Which excitation classes a density-matrix bound needs: singlet CuB, (10e, 8o)

The bond length is set to 1.91 Å. H is the Coulomb Hamiltonian of 10 electrons in the 8 natural orbitals of a ¹A₁ CASSCF/cc-pVTZ solution, with 12 inner orbitals (8 a₁, 2 b₁, 2 b₂) kept full. This finite model is defined by its integrals in double precision, and its lower bounds say nothing about the continuum.

Orbitals (C2v labels; main atomic weights; outer means beyond the valence shells):
1 (a₂): Cu 3dδ
2 (a₁): σ; B 2p 39%, Cu 4s 31%
3 (b₁), 4 (b₂): Cu 3dπ
5 (a₁): Cu 3dσ
6 (a₁): partly outer Cu dσ
7 (b₁), 8 (b₂): outer Cu dπ

The determinant Φ with occupations |22222000⟩ lies at −1663.4804 hartree. E is H's lowest singlet eigenvalue, in millihartree (mEh) from there, and −E will be called the correlation energy. If operators are sorted by whether each index is filled or empty in Φ, which classes tighten the lower bound?

Energy bounds are rounded outwards (lower ones down, upper ones up). The gaps and percentages that follow come from the printed numbers.

⟨H⟩ is linear in the one- and two-electron density matrices (the moments), so its minimum under conditions that every state obeys is a lower bound, here certified in interval arithmetic. The minimizing moments are called the optimum. With annihilators a, occupations n = a†a and their total N, ⟨B†B⟩ ≥ 0 for any linear combination B of monomials aa (D), a†a† (Q) or a†a (G). For aaa (T1) or a†aa (T2), the three-electron terms cancel in ⟨B†B + BB†⟩ ≥ 0. The moments are spin-invariant, and obey the sum rules ⟨X(N − 10)⟩ = ⟨XS_z⟩ = 0 for X = 1 or a†a.

Full CI (318 ¹A₁ functions) gives a state Ψ with the leading weights |22222000⟩ 0.966, |22121110⟩ 0.0079, |22211101⟩ 0.0079, |22112011⟩ 0.0060, |22220200⟩ 0.0036, |22022020⟩ 0.0029 and occupations 2.000, 1.998, 1.979, 1.979, 1.976, 0.026, 0.022, 0.022. Ψ proves E ≤ −122.922 and is numerically exact, so a lower bound's gap to that is its own slack. DQG gives E ≥ −125.70 in 0.1 s, a gap of 2.778 mEh, or 2.3% of the correlation energy.

Write o for an annihilator on the filled orbitals 1, 2, 3, 4 and 5, and v for one on the empty 6, 7 and 8. The column Φ has ⟨B†B⟩, or ⟨B†B + BB†⟩, in Φ for a monomial B on distinct spin orbitals. Moments are uncertified. Barring one class of monomials from the B of DQG gives:
class | monomials | Φ | E ≥ without it | factor on the gap
oo (D) | C(10,2) = 45 | 1 | −127.10 | ×1.50
ov (D) | 10×6 = 60 | 0 | −125.75 | ×1.02
vv (D) | C(6,2) = 15 | 0 | −127.10 | ×1.50
o†o† (Q) | C(10,2) = 45 | 0 | −133.85 | ×3.93
o†v† (Q) | 10×6 = 60 | 0 | −127.82 | ×1.76
v†v† (Q) | C(6,2) = 15 | 1 | −132.53 | ×3.46
o†o (G) | 10×10 = 100 | 0 | −140.31 | ×6.26
o†v (G) | 10×6 = 60 | 0 | −739 | ×222
v†o (G) | 6×10 = 60 | 1 | −738 | ×221
v†v (G) | 6×6 = 36 | 0 | −128.04 | ×1.84

Without oo, the optimum violates D, for example on orbitals 3 [Cu 3dπ] and 7, 8 [outer Cu dπ]. Take B₁ = a₃↓a₃↑, B₂ = a₈↓a₈↑ and B₃ = a₇↓a₇↑.
rounded mean of | Ψ | optimum
B₁†B₁ = n₃↑n₃↓ | 0.9822 | 0.9825
B₂†B₂ = n₈↑n₈↓ | 0.0036 | 0.0043
B₃†B₃ = n₇↑n₇↓ | 0.0036 | 0.0043
B₁†B₂ = a†₃↑a†₃↓a₈↓a₈↑ | −0.0056 | −0.0164
B₁†B₃ = a†₃↑a†₃↓a₇↓a₇↑ | −0.0551 | −0.0663
B₂†B₃ = a†₈↑a†₈↓a₇↓a₇↑ | 0.0009 | −0.0005
For B = B₁ + 4B₂ + 11B₃, the last column gives ⟨B†B⟩ = 0.9825 + 16×0.0043 + 121×0.0043 − 8×0.0164 − 22×0.0663 − 88×0.0005 = −0.0622, against 0.2976 in Ψ.

Without o†o†, the optimum violates Q, for example on orbitals 3 [Cu 3dπ] and 7 [outer Cu dπ]. Take B₁ = a†₇↑a†₇↓ and B₂ = a†₃↑a†₃↓.
rounded mean of | Ψ | optimum
B₁†B₁ = (1−n₇↑)(1−n₇↓) = 1 − n₇↑ − n₇↓ + n₇↑n₇↓ | 0.9819 | 0.9814
B₂†B₂ = (1−n₃↑)(1−n₃↓) = 1 − n₃↑ − n₃↓ + n₃↑n₃↓ | 0.0033 | 0.0011
B₁†B₂ = a₇↓a₇↑a†₃↑a†₃↓ = a†₃↑a†₃↓a₇↓a₇↑ | −0.0551 | −0.0637
In the last column the cross term's size exceeds the Cauchy–Schwarz limit √(0.9814×0.0011) = 0.0329. For B = B₁ + 11B₂, ⟨B†B⟩ = 0.9814 + 121×0.0011 − 22×0.0637 = −0.2869, against 0.1690 in Ψ.

Without o†v, the optimum violates G, for example on orbitals 3 [Cu 3dπ], 5 [Cu 3dσ], 6 [partly outer Cu dσ] and 7 [outer Cu dπ]. Take B₁ = a†₇↓a₃↓, B₂ = a†₆↓a₅↓ and B₃ = a†₅↑a₆↑.
rounded mean of | Ψ | optimum
B₁†B₁ = n₃↓(1−n₇↓) = n₃↓ − n₃↓n₇↓ | 0.989 | 0.919
B₂†B₂ = n₅↓(1−n₆↓) = n₅↓ − n₅↓n₆↓ | 0.987 | 0.919
B₃†B₃ = (1−n₅↑)n₆↑ = n₆↑ − n₅↑n₆↑ | 0.012 | 0.080
B₁†B₂ = a†₃↓a₇↓a†₆↓a₅↓ = −a†₃↓a†₆↓a₇↓a₅↓ | 0.009 | 0.003
B₁†B₃ = a†₃↓a₇↓a†₅↑a₆↑ = −a†₃↓a†₅↑a₇↓a₆↑ | −0.048 | −0.265
B₂†B₃ = a†₅↓a₆↓a†₅↑a₆↑ = a†₅↑a†₅↓a₆↓a₆↑ | −0.061 | −0.265
For B = B₁ + B₂ + 3B₃, the last column gives ⟨B†B⟩ = 0.919 + 0.919 + 9×0.080 + 2×0.003 − 6×0.265 − 6×0.265 = −0.616, against 1.448 in Ψ.

Now add one three-index class to DQG. An eigenvalue is the least value of a condition's mean square over B with coefficients of norm 1, here at the DQG optimum (– if above −10⁻⁵).
class | monomials | Φ | eigenvalue | E ≥ | gap closed
ooo (T1) | C(10,3) = 120 | 1 | – | −125.70 | 0%
oov (T1) | C(10,2)×6 = 270 | 0 | −0.00076 | −125.52 | 6.5%
ovv (T1) | 10×C(6,2) = 150 | 0 | −0.00017 | −125.69 | 0.4%
vvv (T1) | C(6,3) = 20 | 1 | – | −125.70 | 0%
o†oo (T2) | 10×C(10,2) = 450 | 0 | −0.00025 | −125.54 | 5.8%
o†ov (T2) | 10×10×6 = 600 | 0 | −0.00056 | −125.40 | 11%
o†vv (T2) | 10×C(6,2) = 150 | 1 | – | −125.70 | 0%
v†oo (T2) | 6×C(10,2) = 270 | 1 | – | −125.70 | 0%
v†ov (T2) | 6×10×6 = 360 | 0 | −0.00069 | −125.42 | 10%
v†vv (T2) | 6×C(6,2) = 90 | 0 | – | −125.70 | 0%

Within o†ov, the DQG optimum violates T2, for example on orbitals 2 [σ] and 6 [partly outer Cu dσ]. For B = a†₂↓a₆↓a₂↑ (braces are anticommutators), {B†, B} = n₂↑(1−n₂↓)n₆↓ + (1−n₂↑)n₂↓(1−n₆↓) = n₂↓ − n₂↑n₂↓ + n₂↑n₆↓ − n₂↓n₆↓ has the rounded mean 0.00000 in Ψ, but −0.00013 in that optimum. Alone, this inequality gives E ≥ −125.68, closing 0.7% of the gap.

Two classes in the same B also bring their cross terms. The best six of the 21 pairs within T1 or T2:
pair | their separate shares | E ≥ | gap closed
o†oo with v†ov | 5.8% and 10% | −125.10 | 22%
o†ov with v†ov | 11% and 10% | −125.17 | 19%
o†ov with v†oo | 11% and 0% | −125.17 | 19%
o†ov with v†vv | 11% and 0% | −125.19 | 18%
o†oo with o†ov | 5.8% and 11% | −125.20 | 18%
ooo with ovv | 0% and 0.4% | −125.33 | 13%

Across o†oo and v†ov, the DQG optimum violates T2, for example on orbitals 2 [σ], 3, 4 [Cu 3dπ] and 7, 8 [outer Cu dπ]. Take B₁ = a†₃↓a₄↑a₂↑, B₂ = a†₇↓a₈↑a₂↑ and B₃ = a†₂↓a₄↑a₃↑, with {B₂†, B₃} = 0.
rounded mean of | Ψ | DQG
{B₁†, B₁} = n₂↑(1−n₃↓)n₄↑ + (1−n₂↑)n₃↓(1−n₄↑) = n₃↓ − n₂↑n₃↓ + n₂↑n₄↑ − n₃↓n₄↑ | 0.00846 | 0.00905
{B₂†, B₂} = n₂↑(1−n₇↓)n₈↑ + (1−n₂↑)n₇↓(1−n₈↑) | 0.00873 | 0.00859
{B₃†, B₃} = (1−n₂↓)n₃↑n₄↑ + n₂↓(1−n₃↑)(1−n₄↑) | 0.00266 | 0.00089
{B₁†, B₂} = [n₂↑ + (1−n₂↑)]a†₄↑a†₇↓a₈↑a₃↓ = a†₄↑a†₇↓a₈↑a₃↓ | 0.00792 | 0.00855
{B₁†, B₃} = −[n₄↑ + (1−n₄↑)]a†₂↑a†₂↓a₃↓a₃↑ = −a†₂↑a†₂↓a₃↓a₃↑ | −0.00106 | −0.00132
For B = B₁ − B₂ + B₃, the last column gives ⟨B†B + BB†⟩ = 0.00905 + 0.00859 + 0.00089 − 2×0.00855 − 2×0.00132 = −0.00121, against 0.00189 in Ψ. Alone, this 3×3 block gives E ≥ −125.66, closing 1.4% of the gap.

Across o†ov and v†ov, the DQG optimum violates T2, for example on orbitals 2 [σ], 3 [Cu 3dπ], 5 [Cu 3dσ], 6 [partly outer Cu dσ] and 7 [outer Cu dπ]. Take B₁ = a†₇↓a₆↑a₃↑, B₂ = a†₇↓a₇↑a₅↑ and B₃ = a†₂↓a₇↑a₃↑.
rounded mean of | Ψ | DQG
{B₁†, B₁} = n₃↑n₆↑(1−n₇↓) + (1−n₃↑)(1−n₆↑)n₇↓ = n₇↓ + n₃↑n₆↑ − n₃↑n₇↓ − n₆↑n₇↓ | 0.01163 | 0.01232
{B₂†, B₂} = n₅↑n₇↑(1−n₇↓) + (1−n₅↑)(1−n₇↑)n₇↓ | 0.00769 | 0.00750
{B₃†, B₃} = (1−n₂↓)n₃↑n₇↑ + n₂↓(1−n₃↑)(1−n₇↑) | 0.00042 | 0.00042
{B₁†, B₂} = [(1−n₇↓) + n₇↓]a†₃↑a†₆↑a₇↑a₅↑ = a†₃↑a†₆↑a₇↑a₅↑ | −0.00904 | −0.00960
{B₁†, B₃} = [n₃↑ + (1−n₃↑)]a†₂↓a†₆↑a₇↓a₇↑ = a†₂↓a†₆↑a₇↓a₇↑ | 0.00002 | −0.00009
{B₂†, B₃} = [n₇↑ + (1−n₇↑)]a†₂↓a†₅↑a₇↓a₃↑ = a†₂↓a†₅↑a₇↓a₃↑ | −0.00001 | −0.00065
For B = 2B₁ + 3B₂ + 3B₃, the last column gives ⟨B†B + BB†⟩ = 4×0.01232 + 9×0.00750 + 9×0.00042 − 12×0.00960 − 12×0.00009 − 18×0.00065 = −0.00742, against 0.01109 in Ψ. Alone, this 3×3 block gives E ≥ −125.68, closing 0.7% of the gap.

From the best pair, classes are added according to the eigenvalue that they expose at the last optimum.
added | eigenvalue | spin-adapted operators | E ≥ | gap over −E | DQG gap closed | seconds
o†oo, v†ov | −0.00081 | 310 | −125.10 | 1.8% | 22% | 0.3
o†ov | −0.00031 | 535 | −124.95 | 1.6% | 27% | 0.7
o†vv | −0.00050 | 595 | −123.544 | 0.51% | 78% | 0.8
v†oo | −0.00014 | 700 | −123.307 | 0.31% | 86% | 1.2
v†vv | −0.00019 | 736 | −123.221 | 0.24% | 89% | 1.2
ooo, oov, ovv, vvv | not calculated | 960 | −123.221 | 0.24% | 89% | 1.3

With 32% of the operators, o†oo and v†ov bring 24% of what all of T1 and T2 bring.